# A lower bound for every wave function made of electron pairs in fixed orbitals: 6 electrons in 5 orbitals of MnO(NH)₂⁺

MnO(NH)₂⁺, trigonal planar at the metal. It lies in the xy plane. Bond lengths in Å: Mn–O 1.59. We keep 6 electrons in 5 localized RHF/def2-SVP orbitals, and freeze the other 42. Filled in the mean field: 1 = σ(Mn–O), 2 = p(N3), 3 = pz(O). Empty: 4 = sd(Mn), 5 = σ*(Mn–O). Only h_pp and the Coulomb and exchange integrals are kept, as no others matter below.

H = Σ h_pq E_pq + ½ Σ (pq|rs) (E_pq E_rs − δ_qr E_ps), where E_pq = a†_p↑ a_q↑ + a†_p↓ a_q↓. It is defined by these rounded integrals, in units of 5 millihartree, with h_pq = h_qp and (pq|rs) = (qp|rs) = (rs|pq). Any others are zero.
h11 = −633, h22 = −461, h33 = −542, h44 = −425, h55 = −482
(11|11) = 141, (11|22) = 49, (11|33) = 109, (11|44) = 83, (11|55) = 115, (22|22) = 128, (22|33) = 43, (22|44) = 57, (22|55) = 60, (33|33) = 118, (33|44) = 59, (33|55) = 82, (44|44) = 106, (44|55) = 100, (55|55) = 124
(12|12) = 1, (13|13) = 7, (14|14) = 2, (15|15) = 37, (24|24) = 1, (25|25) = 5, (34|34) = 2, (35|35) = 2, (45|45) = 3

Proved bounds are rounded outwards, the gaps between them come from the printed numbers, and a number after “at most” is rounded up. Means, estimates and other approximate numbers below are rounded one at a time, so a list of them can miss its exact total in the last digit, and one that shows as zero may just be small.

Let E be the lowest energy of 6 electrons among states in which each of these orbitals is either empty or doubly occupied (seniority zero). They include perfect pairing, the antisymmetrized geminal power and pair coupled cluster in these orbitals, so a lower bound on E limits the expectation value of H in any of those wave functions.

## Pairs as hard-core bosons

Let b_p = a_p↓ a_p↑ and N_p = b_p†b_p, which is 0 or 1. The b of different orbitals commute, and b_p b_p† = 1 − N_p. On these states
H = Σ_p (2 h_pp + (pp|pp)) N_p + Σ_{p<q} (4 (pp|qq) − 2 K_pq) N_p N_q + Σ_{p<q} K_pq (b_p†b_q + b_q†b_p),
with K_pq = (pq|pq). Count departures from the mean-field state Φ by x_i = 1 − N_i for its filled orbitals and x_a = N_a for its empty ones. Then the first two sums are
D = −2097 + 509 x1 + 428 x2 + 372 x3 + 42 x4 + 100 x5 + 194 x1x2 + 422 x1x3 − 328 x1x4 − 386 x1x5 + 172 x2x3 − 226 x2x4 − 230 x2x5 − 232 x3x4 − 324 x3x5 + 394 x4x5

## A trial state

Moving a pair from i to a raises D by some Δ. If that were the only excitation, it would have the amplitude −t, with t = K/(Δ/2 + √(Δ²/4 + K²)), and would lower the energy by K t. These are the main ones.

| i → a | K | Δ | t | K t |
| --- | --- | --- | --- | --- |
| 1 → 4 | 2 | 223 | 0.009 | 0.02 |
| 1 → 5 | 37 | 223 | 0.1616 | 5.98 |
| 2 → 4 | 1 | 244 | 0.004 | 0.00 |
| 2 → 5 | 5 | 298 | 0.0168 | 0.08 |
| 3 → 4 | 2 | 182 | 0.011 | 0.02 |
| 3 → 5 | 2 | 148 | 0.014 | 0.03 |

Tuning the amplitudes numerically for the lowest energy gives
ψ = exp(−0.01 b4†b1 − 0.16 b5†b1 − 0.02 b5†b2 − 0.01 b4†b3 − 0.01 b5†b3) Φ.
Summing exactly over its 9 configurations gives ⟨x⟩ ≈ (0.025, 0.000, 0.000, 0.000, 0.025). D has the mean −2091.26 and the hops −11.81, both rounded up, so E ≤ −2103.07.

## A nearly linear bound on D

The squares will need a positive multiple of each x, so first get rid of most of D's products. They are large, but they are nearly those of the square of the total charge. With y_i = −x_i and y_a = x_a, the sum Σ y is zero, so we may subtract (Σ λ_p y_p)(Σ y). That takes λ_p + λ_q from the coefficient of each y_p y_q, and λ_p from that of x_p, as x² = x. If every y_p y_q had the same coefficient, taking each λ to be half of it would remove them all. In general we tune the λ numerically for the best final bound, together with the bounds on the products that remain. That tuning allows the square of any combination of the b, or of the b†, and not only the simpler squares in the next section. Tuning the λ, with general squares and nothing rounded, reaches a lower bound of about −2103.10 (computed, not proved). With
λ = (160, 34, 98, 168, 226),
D = −2097 + 349 x1 + 394 x2 + 274 x3 − 126 x4 − 126 x5 + 164 x1x3 + 40 x2x3 − 24 x2x4 + 30 x2x5 + 34 x3x4
Keep each positive product k_ia x_i x_a whose filled and empty orbitals are joined by a hop, and drop the other positive products. Bound each negative one by its own x, using x_p (1 − x_q) ≥ 0:
−24 x2x4 ≥ −24 x2
That leaves
D ≥ −2097 + 349 x1 + 370 x2 + 274 x3 − 126 x4 − 126 x5 + 30 x2x5 + 34 x3x4

## Squares that vanish to first order

To first order in its amplitudes, a state like ψ is annihilated by B_i = b_i† + Σ_a t_ia b_a† and by B_a = b_a + Σ_i t_ia b_i. Subtract Σ z_p B_p†B_p from H. Subtract the square of b_i†b_a + t_ia too, with the weight k_ia, which uses up a kept product and costs k_ia t_ia². That removes the hop between i and a exactly if t_ia = K_ia/(z_i + z_a + k_ia). The squares of the B also contain z_p x_p + r_p (1 − x_p), where r_p = Σ_q z_q t_pq², which we round up, and the r are what lowers the bound. A hop c between two filled or two empty orbitals becomes a square when |c| (x_p + x_q) is added, so that is taken from the x too. The z should be as large as all this allows. Subtracting μ Σ y trades the filled orbitals' coefficients against the empty ones'. The numerically tuned value μ = −198 leaves room for
z = (145.4, 171.2, 69.1, 69.2, 73.4)
B1 = b1† + (2/214.6) b4† + (37/218.8) b5†
B2 = b2† + (1/240.4) b4† + (5/274.6) b5†
B3 = b3† + (2/172.3) b4† + (2/142.5) b5†
B4 = b4 + (2/214.6) b1 + (1/240.4) b2 + (2/172.3) b3
B5 = b5 + (37/218.8) b1 + (5/274.6) b2 + (2/142.5) b3

The squares' cross terms also change the hops between two filled or two empty orbitals, to c = K_pq − Σ_s z_s t_ps t_qs. The table below adds up their unrounded sizes for each orbital, and rounds up. The c are about
0.77 for 1–2, 6.82 for 1–3, −0.02 for 2–3, 2.75 for 4–5

| orbital | coefficient of x, with μ | z | r | sizes of its leftover hops | what is left |
| --- | --- | --- | --- | --- | --- |
| 1 | 151 | 145.4 | 2.105 | 7.59 | 0.115 |
| 2 | 172 | 171.2 | 0.026 | 0.8 | 0.026 |
| 3 | 76 | 69.1 | 0.024 | 6.85 | 0.074 |
| 4 | 72 | 69.2 | 0.025 | 2.75 | 0.075 |
| 5 | 72 | 73.4 | 4.229 | 2.75 | 0.079 |

No leftover is negative. The terms k t² add up to at most 0.015. Hence E ≥ −2097 − 2.105 − 0.026 − 0.024 − 0.025 − 4.229 − 0.015 = −2103.424.

The lower bound is at most 0.36 below the upper bound. Evaluating each nonnegative part in ψ shows where that slack lies.

| part | slack |
| --- | --- |
| the squares for the filled orbitals | 0.02 |
| the squares for the empty orbitals | 0.01 |
| the squares for the leftover hops | 0.30 |
| the squares of the b_i†b_a + t | 0.00 |
| the products that were dropped or bounded | 0.01 |
| the leftover terms in x, and rounding | 0.01 |
| rounding of the total and of the rows above | 0.01 |

## Putting the other hops to work

A hop K between two filled or two empty orbitals was paid for by the plain square of b_p + b_q or its adjoint, which doesn't vanish on ψ. Use the square of B_p + B_q instead. It pays for part of the main hops as well, and should win back up to about K Σ_s (t_ps + t_qs)².

| hop | K | estimated gain |
| --- | --- | --- |
| 1–2 | 1 | 0.04 |
| 1–3 | 7 | 0.24 |
| 4–5 | 3 | 0.10 |

Do this for 1–2, 1–3 and 4–5. So subtract Σ Z_pq B_p†B_q, where the matrix Z has z on its diagonal and these K off it, and is positive definite. The amplitudes must now solve Σ_j Z_ij t_ja + Σ_b t_ib Z_ba + k_ia t_ia = K_ia, and r_p = Σ t_pq Z_qs t_sp. With μ = −200, take
z = (150.7, 169.7, 73.8, 73.8, 77.7)
B1 = b1† + 0.0064 b4† + 0.1617 b5†
B2 = b2† + 0.0039 b4† + 0.0174 b5†
B3 = b3† + 0.0107 b4† + 0.0055 b5†
B4 = b4 + 0.0064 b1 + 0.0039 b2 + 0.0107 b3
B5 = b5 + 0.1617 b1 + 0.0174 b2 + 0.0055 b3

The squares' cross terms also change the hops between two filled or two empty orbitals, to c = K_pq − Z_pq − Σ t_ps Z_su t_uq. The table below adds up their unrounded sizes for each orbital, and rounds up. The c are about
−0.22 for 1–2, −0.08 for 1–3, −0.01 for 2–3, −0.18 for 4–5

| orbital | coefficient of x, with μ | z | r | sizes of its leftover hops | what is left |
| --- | --- | --- | --- | --- | --- |
| 1 | 149 | 150.7 | 2.041 | 0.31 | 0.031 |
| 2 | 170 | 169.7 | 0.026 | 0.24 | 0.086 |
| 3 | 74 | 73.8 | 0.012 | 0.1 | 0.112 |
| 4 | 74 | 73.8 | 0.019 | 0.19 | 0.029 |
| 5 | 74 | 77.7 | 4.013 | 0.19 | 0.123 |

No leftover is negative. Rounding the amplitudes leaves hops between filled and empty orbitals whose sizes add up to at most 0.024. The terms k t² add up to at most 0.013. Hence E ≥ −2097 − 2.041 − 0.026 − 0.012 − 0.019 − 4.013 − 0.024 − 0.013 = −2103.148.

The lower bound is at most 0.08 below the upper bound. Evaluating each nonnegative part in ψ shows where that slack lies.

| part | slack |
| --- | --- |
| the squares for the filled orbitals | 0.01 |
| the squares for the empty orbitals | 0.01 |
| the squares for the leftover hops | 0.01 |
| the squares of the b_i†b_a + t | 0.00 |
| the products that were dropped or bounded | 0.01 |
| the leftover terms in x, and rounding | 0.03 |
| rounding of the total and of the rows above | 0.01 |

## Result

So, rounding outwards, −2103.15 ≤ E ≤ −2103.07 is proved for this Hamiltonian. The window is 0.08 wide (about 0.40 millihartree), against the 6.07 by which the upper bound lies below the mean-field determinant. Diagonalizing in floating point gives E ≈ −2103.09, which isn't part of the proof.

# The same method for 6 electrons in 5 orbitals of MnO(NH)₂⁺ with its Mn–N5 bond stretched to 2.35 Å

MnO(NH)₂⁺, trigonal planar at the metal, with its Mn–N5 bond stretched from 1.66 to 2.35 Å. It lies in the xy plane. Bond lengths in Å: Mn–O 1.59. We keep 6 electrons in 5 localized RHF/def2-SVP orbitals, and freeze the other 42. Filled in the mean field: 1 = σ(Mn–O), 2 = p(N3), 3 = pz(O). Empty: 4 = sd(Mn), 5 = σ*(Mn–O). Only h_pp and the Coulomb and exchange integrals are kept, as no others matter below.

H = Σ h_pq E_pq + ½ Σ (pq|rs) (E_pq E_rs − δ_qr E_ps), where E_pq = a†_p↑ a_q↑ + a†_p↓ a_q↓. It is defined by these rounded integrals, in units of 5 millihartree, with h_pq = h_qp and (pq|rs) = (qp|rs) = (rs|pq). Any others are zero.
h11 = −661, h22 = −453, h33 = −583, h44 = −395, h55 = −468
(11|11) = 148, (11|22) = 47, (11|33) = 120, (11|44) = 75, (11|55) = 110, (22|22) = 128, (22|33) = 41, (22|44) = 55, (22|55) = 62, (33|33) = 137, (33|44) = 57, (33|55) = 83, (44|44) = 88, (44|55) = 92, (55|55) = 124
(12|12) = 1, (13|13) = 9, (14|14) = 1, (15|15) = 31, (24|24) = 1, (25|25) = 6, (34|34) = 1, (35|35) = 2, (45|45) = 5

Let E be the lowest energy of 6 electrons among states in which each of these orbitals is either empty or doubly occupied (seniority zero).

## Pairs as hard-core bosons

On these states
H = Σ_p (2 h_pp + (pp|pp)) N_p + Σ_{p<q} (4 (pp|qq) − 2 K_pq) N_p N_q + Σ_{p<q} K_pq (b_p†b_q + b_q†b_p),
with K_pq = (pq|pq). Count departures from the mean-field state Φ by x_i = 1 − N_i for its filled orbitals and x_a = N_a for its empty ones. Then the first two sums are
D = −2169 + 526 x1 + 428 x2 + 403 x3 + 40 x4 + 130 x5 + 186 x1x2 + 462 x1x3 − 298 x1x4 − 378 x1x5 + 164 x2x3 − 218 x2x4 − 236 x2x5 − 226 x3x4 − 328 x3x5 + 358 x4x5

## A trial state

| i → a | K | Δ | t | K t |
| --- | --- | --- | --- | --- |
| 1 → 4 | 1 | 268 | 0.004 | 0.00 |
| 1 → 5 | 31 | 278 | 0.110 | 3.41 |
| 2 → 4 | 1 | 250 | 0.004 | 0.00 |
| 2 → 5 | 6 | 322 | 0.019 | 0.11 |
| 3 → 4 | 1 | 217 | 0.0046 | 0.00 |
| 3 → 5 | 2 | 205 | 0.010 | 0.02 |

Tuning the amplitudes numerically for the lowest energy gives
ψ = exp(−0.11 b5†b1 − 0.02 b5†b2) Φ.
Summing exactly over its 3 configurations gives ⟨x⟩ ≈ (0.012, 0.000, 0.000, 0.000, 0.012). D has the mean −2165.55 and the hops −6.96, both rounded up, so E ≤ −2172.51.

## A nearly linear bound on D

With y_i = −x_i and y_a = x_a, the sum Σ y is zero, so we may subtract (Σ λ_p y_p)(Σ y). Tuning the λ, with general squares and nothing rounded, reaches a lower bound of about −2172.56 (computed, not proved). With
λ = (159, 27, 109, 139, 219),
D = −2169 + 367 x1 + 401 x2 + 294 x3 − 99 x4 − 89 x5 + 194 x1x3 + 28 x2x3 − 52 x2x4 + 10 x2x5 + 22 x3x4
Keep each positive product k_ia x_i x_a whose filled and empty orbitals are joined by a hop, and drop the other positive products. Bound each negative one by its own x, using x_p (1 − x_q) ≥ 0:
−52 x2x4 ≥ −52 x2
That leaves
D ≥ −2169 + 367 x1 + 349 x2 + 294 x3 − 99 x4 − 89 x5 + 10 x2x5 + 22 x3x4

## Squares that vanish to first order

Subtract Σ z_p B_p†B_p from H. Subtract the square of b_i†b_a + t_ia too, with the weight k_ia, which uses up a kept product and costs k_ia t_ia². That removes the hop between i and a exactly if t_ia = K_ia/(z_i + z_a + k_ia). The numerically tuned value μ = −195 leaves room for
z = (163.7, 153.2, 90, 91, 103.3)
B1 = b1† + (1/254.7) b4† + (31/267) b5†
B2 = b2† + (1/244.2) b4† + (6/266.5) b5†
B3 = b3† + (1/203) b4† + (2/193.3) b5†
B4 = b4 + (1/254.7) b1 + (1/244.2) b2 + (1/203) b3
B5 = b5 + (31/267) b1 + (6/266.5) b2 + (2/193.3) b3

The squares' cross terms also change the hops between two filled or two empty orbitals, to c = K_pq − Σ_s z_s t_ps t_qs. The table below adds up their unrounded sizes for each orbital, and rounds up. The c are about
0.73 for 1–2, 8.87 for 1–3, −0.03 for 2–3, 4.91 for 4–5

| orbital | coefficient of x, with μ | z | r | sizes of its leftover hops | what is left |
| --- | --- | --- | --- | --- | --- |
| 1 | 172 | 163.7 | 1.394 | 9.61 | 0.084 |
| 2 | 154 | 153.2 | 0.054 | 0.76 | 0.094 |
| 3 | 99 | 90 | 0.014 | 8.91 | 0.104 |
| 4 | 96 | 91 | 0.008 | 4.91 | 0.098 |
| 5 | 106 | 103.3 | 2.295 | 4.91 | 0.085 |

No leftover is negative. The terms k t² add up to at most 0.006. Hence E ≥ −2169 − 1.394 − 0.054 − 0.014 − 0.008 − 2.295 − 0.006 = −2172.771.

The lower bound is at most 0.27 below the upper bound.

| part | slack |
| --- | --- |
| the squares for the filled orbitals | 0.02 |
| the squares for the empty orbitals | 0.02 |
| the squares for the leftover hops | 0.18 |
| the squares of the b_i†b_a + t | 0.00 |
| the products that were dropped or bounded | 0.02 |
| the leftover terms in x, and rounding | 0.01 |
| rounding of the total and of the rows above | 0.02 |

## Putting the other hops to work

A hop K between two filled or two empty orbitals was paid for by the plain square of b_p + b_q or its adjoint, which doesn't vanish on ψ. Use the square of B_p + B_q instead.

| hop | K | estimated gain |
| --- | --- | --- |
| 1–2 | 1 | 0.02 |
| 1–3 | 9 | 0.14 |
| 4–5 | 5 | 0.08 |

Do this for 1–2, 1–3 and 4–5. So subtract Σ Z_pq B_p†B_q, where the matrix Z has z on its diagonal and these K off it, and is positive definite. The amplitudes must now solve Σ_j Z_ij t_ja + Σ_b t_ib Z_ba + k_ia t_ia = K_ia, and r_p = Σ t_pq Z_qs t_sp. With μ = −197, take
z = (170.9, 151.7, 96.9, 97.9, 110)
B1 = b1† + 0.0015 b4† + 0.1101 b5†
B2 = b2† + 0.0036 b4† + 0.0216 b5†
B3 = b3† + 0.0044 b4† + 0.0048 b5†
B4 = b4 + 0.0015 b1 + 0.0036 b2 + 0.0044 b3
B5 = b5 + 0.1101 b1 + 0.0216 b2 + 0.0048 b3

The squares' cross terms also change the hops between two filled or two empty orbitals, to c = K_pq − Z_pq − Σ t_ps Z_su t_uq. The table below adds up their unrounded sizes for each orbital, and rounds up. The c are about
−0.26 for 1–2, −0.06 for 1–3, −0.01 for 2–3, −0.05 for 4–5

| orbital | coefficient of x, with μ | z | r | sizes of its leftover hops | what is left |
| --- | --- | --- | --- | --- | --- |
| 1 | 170 | 170.9 | 1.336 | 0.33 | 0.106 |
| 2 | 152 | 151.7 | 0.054 | 0.28 | 0.074 |
| 3 | 97 | 96.9 | 0.005 | 0.08 | 0.025 |
| 4 | 98 | 97.9 | 0.005 | 0.05 | 0.055 |
| 5 | 108 | 110 | 2.159 | 0.05 | 0.109 |

No leftover is negative. Rounding the amplitudes leaves hops between filled and empty orbitals whose sizes add up to at most 0.03. The terms k t² add up to at most 0.006. Hence E ≥ −2169 − 1.336 − 0.054 − 0.005 − 0.005 − 2.159 − 0.03 − 0.006 = −2172.595.

The lower bound is at most 0.09 below the upper bound.

| part | slack |
| --- | --- |
| the squares for the filled orbitals | 0.01 |
| the squares for the empty orbitals | 0.01 |
| the squares for the leftover hops | 0.00 |
| the squares of the b_i†b_a + t | 0.00 |
| the products that were dropped or bounded | 0.02 |
| the leftover terms in x, and rounding | 0.04 |
| rounding of the total and of the rows above | 0.01 |

## Result

So, rounding outwards, −2172.60 ≤ E ≤ −2172.51 is proved for this Hamiltonian. The window is 0.09 wide (about 0.45 millihartree), against the 3.51 by which the upper bound lies below the mean-field determinant. Diagonalizing in floating point gives E ≈ −2172.53, which isn't part of the proof.

# The same method for 6 electrons in 5 orbitals of MnO(NH)₂⁺ with its Mn–N5 bond stretched to 4.25 Å

MnO(NH)₂⁺, trigonal planar at the metal, with its Mn–N5 bond stretched from 1.66 to 4.25 Å. It lies in the xy plane. Bond lengths in Å: Mn–O 1.59. We keep 6 electrons in 5 localized RHF/def2-SVP orbitals, and freeze the other 42. Filled in the mean field: 1 = σ(Mn–O), 2 = p(N3), 3 = pz(O). Empty: 4 = sd(Mn), 5 = σ*(Mn–O). Only h_pp and the Coulomb and exchange integrals are kept, as no others matter below.

H = Σ h_pq E_pq + ½ Σ (pq|rs) (E_pq E_rs − δ_qr E_ps), where E_pq = a†_p↑ a_q↑ + a†_p↓ a_q↓. It is defined by these rounded integrals, in units of 5 millihartree, with h_pq = h_qp and (pq|rs) = (qp|rs) = (rs|pq). Any others are zero.
h11 = −688, h22 = −452, h33 = −604, h44 = −373, h55 = −457
(11|11) = 155, (11|22) = 46, (11|33) = 125, (11|44) = 66, (11|55) = 105, (22|22) = 126, (22|33) = 41, (22|44) = 52, (22|55) = 62, (33|33) = 142, (33|44) = 55, (33|55) = 80, (44|44) = 68, (44|55) = 78, (55|55) = 121
(12|12) = 1, (13|13) = 10, (14|14) = 2, (15|15) = 26, (24|24) = 1, (25|25) = 6, (34|34) = 1, (35|35) = 2, (45|45) = 8

Let E be the lowest energy of 6 electrons among states in which each of these orbitals is either empty or doubly occupied (seniority zero).

## Pairs as hard-core bosons

On these states
H = Σ_p (2 h_pp + (pp|pp)) N_p + Σ_{p<q} (4 (pp|qq) − 2 K_pq) N_p N_q + Σ_{p<q} K_pq (b_p†b_q + b_q†b_p),
with K_pq = (pq|pq). Count departures from the mean-field state Φ by x_i = 1 − N_i for its filled orbitals and x_a = N_a for its empty ones. Then the first two sums are
D = −2239 + 559 x1 + 432 x2 + 422 x3 + 6 x4 + 127 x5 + 182 x1x2 + 480 x1x3 − 260 x1x4 − 368 x1x5 + 164 x2x3 − 206 x2x4 − 236 x2x5 − 218 x3x4 − 316 x3x5 + 296 x4x5

## A trial state

| i → a | K | Δ | t | K t |
| --- | --- | --- | --- | --- |
| 1 → 4 | 2 | 305 | 0.007 | 0.01 |
| 1 → 5 | 26 | 318 | 0.081 | 2.11 |
| 2 → 4 | 1 | 232 | 0.004 | 0.00 |
| 2 → 5 | 6 | 323 | 0.019 | 0.11 |
| 3 → 4 | 1 | 210 | 0.0048 | 0.00 |
| 3 → 5 | 2 | 233 | 0.009 | 0.02 |

Tuning the amplitudes numerically for the lowest energy gives
ψ = exp(−0.08 b5†b1 − 0.02 b5†b2) Φ.
Summing exactly over its 3 configurations gives ⟨x⟩ ≈ (0.006, 0.000, 0.000, 0.000, 0.007). D has the mean −2236.85 and the hops −4.36, both rounded up, so E ≤ −2241.21.

## A nearly linear bound on D

With y_i = −x_i and y_a = x_a, the sum Σ y is zero, so we may subtract (Σ λ_p y_p)(Σ y). Tuning the λ, with general squares and nothing rounded, reaches a lower bound of about −2241.27 (computed, not proved). With
λ = (155, 42, 122, 105, 194),
D = −2239 + 404 x1 + 390 x2 + 300 x3 − 99 x4 − 67 x5 − 15 x1x2 + 203 x1x3 − 19 x1x5 − 59 x2x4 + 9 x3x4 − 3 x4x5
Keep each positive product k_ia x_i x_a whose filled and empty orbitals are joined by a hop, and drop the other positive products. Bound each negative one by its own x, using x_p (1 − x_q) ≥ 0:
−15 x1x2 ≥ −15 x2, −19 x1x5 ≥ −19 x1, −59 x2x4 ≥ −59 x2, −3 x4x5 ≥ −3 x4
That leaves
D ≥ −2239 + 385 x1 + 316 x2 + 300 x3 − 102 x4 − 67 x5 + 9 x3x4

## Squares that vanish to first order

Subtract Σ z_p B_p†B_p from H. Subtract the square of b_i†b_a + t_ia too, with the weight k_ia, which uses up a kept product and costs k_ia t_ia². That removes the hop between i and a exactly if t_ia = K_ia/(z_i + z_a + k_ia). The numerically tuned value μ = −200 leaves room for
z = (175.2, 115.2, 90, 90.1, 126.4)
B1 = b1† + (2/265.3) b4† + (26/301.6) b5†
B2 = b2† + (1/205.3) b4† + (6/241.6) b5†
B3 = b3† + (1/189.1) b4† + (2/216.4) b5†
B4 = b4 + (2/265.3) b1 + (1/205.3) b2 + (1/189.1) b3
B5 = b5 + (26/301.6) b1 + (6/241.6) b2 + (2/216.4) b3

The squares' cross terms also change the hops between two filled or two empty orbitals, to c = K_pq − Σ_s z_s t_ps t_qs. The table below adds up their unrounded sizes for each orbital, and rounds up. The c are about
0.73 for 1–2, 9.90 for 1–3, −0.03 for 2–3, 7.87 for 4–5

| orbital | coefficient of x, with μ | z | r | sizes of its leftover hops | what is left |
| --- | --- | --- | --- | --- | --- |
| 1 | 185 | 175.2 | 0.945 | 10.63 | 0.115 |
| 2 | 116 | 115.2 | 0.081 | 0.76 | 0.121 |
| 3 | 100 | 90 | 0.014 | 9.93 | 0.084 |
| 4 | 98 | 90.1 | 0.016 | 7.87 | 0.046 |
| 5 | 133 | 126.4 | 1.381 | 7.87 | 0.111 |

No leftover is negative. The terms k t² add up to at most 0.001. Hence E ≥ −2239 − 0.945 − 0.081 − 0.014 − 0.016 − 1.381 − 0.001 = −2241.438.

The lower bound is at most 0.23 below the upper bound.

| part | slack |
| --- | --- |
| the squares for the filled orbitals | 0.03 |
| the squares for the empty orbitals | 0.03 |
| the squares for the leftover hops | 0.12 |
| the squares of the b_i†b_a + t | 0.00 |
| the products that were dropped or bounded | 0.03 |
| the leftover terms in x, and rounding | 0.01 |
| rounding of the total and of the rows above | 0.01 |

## Putting the other hops to work

A hop K between two filled or two empty orbitals was paid for by the plain square of b_p + b_q or its adjoint, which doesn't vanish on ψ. Use the square of B_p + B_q instead.

| hop | K | estimated gain |
| --- | --- | --- |
| 1–2 | 1 | 0.01 |
| 1–3 | 10 | 0.09 |
| 4–5 | 8 | 0.08 |

Do this for 1–2, 1–3 and 4–5. So subtract Σ Z_pq B_p†B_q, where the matrix Z has z on its diagonal and these K off it, and is positive definite. The amplitudes must now solve Σ_j Z_ij t_ja + Σ_b t_ib Z_ba + k_ia t_ia = K_ia, and r_p = Σ t_pq Z_qs t_sp. With μ = −201, take
z = (184.5, 114.7, 98.9, 98.8, 135.1)
B1 = b1† + 0.0046 b4† + 0.081 b5†
B2 = b2† + 0.0038 b4† + 0.0236 b5†
B3 = b3† + 0.0044 b4† + 0.0049 b5†
B4 = b4 + 0.0046 b1 + 0.0038 b2 + 0.0044 b3
B5 = b5 + 0.081 b1 + 0.0236 b2 + 0.0049 b3

The squares' cross terms also change the hops between two filled or two empty orbitals, to c = K_pq − Z_pq − Σ t_ps Z_su t_uq. The table below adds up their unrounded sizes for each orbital, and rounds up. The c are about
−0.26 for 1–2, −0.06 for 1–3, −0.02 for 2–3, −0.09 for 4–5

| orbital | coefficient of x, with μ | z | r | sizes of its leftover hops | what is left |
| --- | --- | --- | --- | --- | --- |
| 1 | 184 | 184.5 | 0.895 | 0.33 | 0.065 |
| 2 | 115 | 114.7 | 0.079 | 0.29 | 0.089 |
| 3 | 99 | 98.9 | 0.006 | 0.08 | 0.026 |
| 4 | 99 | 98.8 | 0.008 | 0.09 | 0.118 |
| 5 | 134 | 135.1 | 1.289 | 0.09 | 0.099 |

No leftover is negative. Rounding the amplitudes leaves hops between filled and empty orbitals whose sizes add up to at most 0.029. The terms k t² add up to at most 0.001. Hence E ≥ −2239 − 0.895 − 0.079 − 0.006 − 0.008 − 1.289 − 0.029 − 0.001 = −2241.307.

The lower bound is at most 0.10 below the upper bound.

| part | slack |
| --- | --- |
| the squares for the filled orbitals | 0.01 |
| the squares for the empty orbitals | 0.01 |
| the squares for the leftover hops | 0.00 |
| the squares of the b_i†b_a + t | 0.00 |
| the products that were dropped or bounded | 0.03 |
| the leftover terms in x, and rounding | 0.03 |
| rounding of the total and of the rows above | 0.02 |

## Result

So, rounding outwards, −2241.31 ≤ E ≤ −2241.21 is proved for this Hamiltonian. The window is 0.10 wide (about 0.50 millihartree), against the 2.21 by which the upper bound lies below the mean-field determinant. Diagonalizing in floating point gives E ≈ −2241.24, which isn't part of the proof.